Bounds on the lowest ²Eu and ⁴A₂g levels of He₄H⁶⁺ (centred square, R = 1.25 bohr)

Three electrons move in the continuum around fixed nuclei: He(1), He(2), He(3) and He(4) go round a square, at a distance R from H at its centre, where R = 1.25. In atomic units Ĥ = h₁ + h₂ + h₃ + 1/r₁₂ + 1/r₁₃ + 1/r₂₃, with h = −∇²/2 − 1/r_H − 2/r_He(1) − 2/r_He(2) − 2/r_He(3) − 2/r_He(4). Energies omit the nuclear repulsion, 4·2/1.25 + 4·4/1.7678 + 2·4/2.5 ≈ 18.651. The point group is D4h, with H at (0, 0, 0) and He(1) at (1.25, 0, 0) and the others placed by symmetry. In each of the sectors ²Eu (transforming like x) and ⁴A₂g (transforming like xy(x² − y²)), the levels are E₀ ≤ E₁ ≤ …, with each multiplet counted once. Enclose E₀.

Bounds are rounded outwards (lower ones and ρ down, upper ones up). Percentage gaps come from the printed numbers.

The simplest bound unites the centres. With the hydrogen-like g_A = −∇²/2 − 9/r_A, h = (1/9)g_H + (2/9)g_He(1) + (2/9)g_He(2) + (2/9)g_He(3) + (2/9)g_He(4), so dropping the repulsion and filling each g's shells gives at least −91.125 for doublets (1s² 2s) and −60.75 for quartets (1s 2s 2p). The states of h below −1.72 are counted by the eigenvalues above 1 of its Birman–Schwinger kernel. Expanding that in 1925 Sturmians, with a bound on the rest, shows that eigenvalue number 33 is at most 0.976, so there are only 32: 6×a₁g + 6×eu + 2×b₁g + 3×a₂u + 2×b₂g + 2×eg + b₂u + b₁u + a₂g. Gaussian orbitals |i⟩ approximate those, and eg + 2×eu + a₁g more allow for correlation. Bounds on their residuals prove h ≥ Σ eᵢ|i⟩⟨i| − 1.72(1 − P), where P projects on all 39. These are the main ones used below, with their radius about the centre of charge, their mean inverse distance from each kind of centre (which shows where they sit) and their e:

orbital | √⟨r²⟩ | ⟨1/r_H⟩ | ⟨1/r_He(1)⟩ | e
1a₁g | 1.06 | 1.35 | 0.87 | −6.823
1eu | 1.33 | 0.87 | 0.94 | −5.834
1b₁g | 1.45 | 0.76 | 1.00 | −5.173
2a₁g | 1.44 | 1.32 | 0.80 | −4.368
1a₂u | 1.4 | 0.87 | 0.63 | −4.279
1b₂g | 1.7 | 0.67 | 0.64 | −3.657
2eu | 2.0 | 0.60 | 0.65 | −2.973

Without repulsion a configuration has its bare energy, the sum of its e. Bazley's projection restores part of the repulsion: by Cauchy–Schwarz, 1/r₁₂ is at least the operator that is (Q r₁₂ Q)⁻¹ on a set Q of orbital pairs and 0 elsewhere. One use of it is to split Ĥ into pairs, as half the sum of hᵢ + hⱼ + 2/rᵢⱼ. Each term is then above −11.522 (³Eu) as a triplet and −12.090 (¹A₁g) as a singlet. That gives (3/4)(−11.522 − 12.090) ≥ −17.709 for doublets, which have on average 3/2 pairs of each kind, and (3/2)(−11.522) ≥ −17.283 for quartets, whose three pairs are all triplets. With the three projected repulsions kept together, a state with an electron outside P is only known to lie above the other two electrons' bound plus that electron's −1.72. That is a ceiling on the bounds, at −12.819 − 1.72 = −14.539 for doublets and −12.076 − 1.72 = −13.796 for quartets. With all pairs in Q, the sectors with the lowest bounds are:

sector | lowest configuration | bare | configurations | E₀ ≥
²Eu | (1a₁g)² 1eu | −6.823 − 6.823 − 5.834 = −19.480 | 2680 | −17.362
²B₁g | (1a₁g)² 1b₁g | −6.823 − 6.823 − 5.173 = −18.819 | 1328 | −16.815
²B₂g | 1a₁g (1eu)² | −6.823 − 5.834 − 5.834 = −18.491 | 1328 | −16.611
²A₁g | 1a₁g (1eu)² | −6.823 − 5.834 − 5.834 = −18.491 | 1402 | −16.425
²A₂g | 1a₁g (1eu)² | −6.823 − 5.834 − 5.834 = −18.491 | 1278 | −16.322
⁴A₂g | 1a₁g (1eu)² | −6.823 − 5.834 − 5.834 = −18.491 | 642 | −16.750
⁴Eu | 1a₁g 1eu 1b₁g | −6.823 − 5.834 − 5.173 = −17.830 | 1188 | −16.137
⁴B₂g | (1eu)² 1b₁g | −5.834 − 5.834 − 5.173 = −16.841 | 604 | −15.252
⁴Eg | 1a₁g 1eu 1a₂u | −6.823 − 5.834 − 4.279 = −16.936 | 1078 | −15.178
⁴B₁g | 1a₁g 1b₁g 2a₁g | −6.823 − 5.173 − 4.368 = −16.364 | 604 | −14.567

The next bare energies in ²Eu are 1a₁g 1eu 1b₁g at −17.830, (1eu)³ at −17.502 and 1a₁g 1eu 2a₁g at −17.025. The next bare energies in ⁴A₂g are (1eu)² 2a₁g at −16.036, 1a₁g 1b₁g 1b₂g at −15.653 and 1a₁g 1eu 2eu at −15.630. With Q limited to pairs of the lowest orbitals (42 s in all), the ceiling and the first two levels' bounds are:

orbitals | ²Eu ceiling | E₀ ≥ | E₁ ≥ | ⁴A₂g ceiling | E₀ ≥ | E₁ ≥
3 | −14.602 | −17.515 | −17.295 | −13.841 | −16.866 | −15.655
4 | −14.598 | −17.484 | −16.484 | −13.835 | −16.849 | −15.485
5 | −14.569 | −17.444 | −16.040 | −13.816 | −16.823 | −15.070
7 | −14.564 | −17.431 | −16.025 | −13.814 | −16.801 | −15.068
12 | −14.559 | −17.419 | −16.002 | −13.812 | −16.795 | −15.040
17 | −14.550 | −17.391 | −15.974 | −13.803 | −16.771 | −14.358
32 | −14.547 | −17.379 | −15.959 | −13.800 | −16.760 | −14.289
36 | −14.543 | −17.367 | −15.952 | −13.797 | −16.752 | −14.268
39 | −14.539 | −17.362 | −15.945 | −13.796 | −16.750 | −14.266

For a normalized ψ of K symmetrized correlated Gaussians, λ = ⟨Ĥ⟩ is an upper bound and r = (Ĥ − λ)ψ is the residual. If λ < ρ ≤ E₁, then (Ĥ − E₀)(Ĥ − ρ) ≥ 0, which gives Temple's E₀ ≥ λ − ‖r‖²/(ρ − λ). Even with half its kinetic energy, h is certified to stay above −9.5. So with T the electrons' kinetic energy and any s > 0, Ĥ + c ≥ (T + s)/2 for c = 28.5 + s/2. Dividing the product by Ĥ + c discounts the residual's short wavelengths, and gives the weighted bound E₀ ≥ λ − μ(ρ + c)/(ρ − λ) for a certified μ ≥ 2⟨r|(T + s)⁻¹|r⟩. Both norms are rounded up far enough to cover the rounding of λ.

²Eu has ρ = −15.945, s = 5 and c = 31:

K | λ | ‖r‖² | μ | Temple's bound | weighted bound | seconds
2 | −16.766 | 11.3 | 0.556 | −30.6 | −26.962 | 0.1
4 | −17.048 | 11.1 | 0.345 | −27.2 | −21.757 | 0.3
8 | −17.186 | 8.72 | 0.168 | −24.22 | −19.225 | 1
16 | −17.248 | 6.59 | 0.0790 | −22.31 | −18.161 | 2.6
32 | −17.278 | 4.43 | 0.0330 | −20.61 | −17.651 | 7.3
64 | −17.290 | 2.53 | 0.0114 | −19.18 | −17.418 | 31
128 | −17.2946 | 1.51 | 0.00325 | −18.42 | −17.3309 | 130

In the last row ρ − λ = 1.3496, so the weighted bound subtracts 0.00325·15.055/1.3496 ≤ 0.0363.

⁴A₂g has ρ = −14.266, s = 5 and c = 31:

K | λ | ‖r‖² | μ | Temple's bound | weighted bound | seconds
2 | −16.545 | 11.8 | 0.254 | −21.73 | −18.411 | 0.2
4 | −16.641 | 8.55 | 0.125 | −20.25 | −17.522 | 0.5
8 | −16.692 | 5.77 | 0.0504 | −19.08 | −17.040 | 1.5
16 | −16.713 | 3.78 | 0.0166 | −18.26 | −16.827 | 5.5
32 | −16.7192 | 2.01 | 0.00446 | −17.539 | −16.7497 | 20
64 | −16.72091 | 1.04 | 0.00113 | −17.145 | −16.72862 | 72
128 | −16.72131 | 0.570 | 0.000223 | −16.954 | −16.72283 | 300

In the last row ρ − λ = 2.45531, so the weighted bound subtracts 0.000223·16.734/2.45531 ≤ 0.00152.

Here are the lower bounds together. In brackets is each one's gap to the best upper bound, relative to the ionization energy (the ion's ground energy, from a separate trial function, less this level's upper bound: −12.787 + 17.294 = 4.507 for ²Eu) and the mean electron repulsion (1.706 for ⁴A₂g).

method | ²Eu | ⁴A₂g
united centres | −91.125 (1638%) | −60.75 (2581%)
bare | −19.480 (48%) | −18.491 (104%)
pairs | −17.709 (9.2%) | −17.283 (33%)
Bazley, 39 orbitals | −17.362 (1.5%) | −16.750 (1.7%)
Temple | −18.42 (25%) | −16.954 (14%)
weighted | −17.3309 (0.81%) | −16.72283 (0.089%)
E₀ ∈ | [−17.3309, −17.2946] | [−16.72283, −16.72131]

⁴A₂g − ²Eu is in [0.57177, 0.60959], and the first row whose bound on ⁴A₂g proves that order is "pairs". Adding at least 18.650 for the centres puts ²Eu above 1.319, at least 7.319 above separated ground-state He⁺ + He⁺ + He⁺ + He²⁺ + H⁺ (−2 − 2 − 2 = −6). Adding at least 18.650 for the centres puts ⁴A₂g above 1.927, at least 7.927 above separated ground-state He⁺ + He⁺ + He⁺ + He²⁺ + H⁺. The lowest doublet is ²Eu, as the same methods give ²B₁g ≥ −16.815, ²B₂g ≥ −16.611, ²A₁g ≥ −16.425 and at least −16.322 in every other sector. The lowest quartet is ⁴A₂g, as the same methods give ⁴Eu ≥ −16.137, ⁴B₂g ≥ −15.252, ⁴Eg ≥ −15.178 and at least −14.567 in every other sector. The last trial functions have these means, which are not bounds (Σ runs over the electrons or their pairs, and equivalent centres are averaged):

state | kinetic energy | r₁₂ | Σ1/rᵢⱼ | Σ1/r_H | Σ1/r_He(1)
²Eu | 5.385 | 1.79 | 2.021 | 3.238 | 2.683
⁴A₂g | 6.432 | 1.96 | 1.706 | 2.885 | 2.747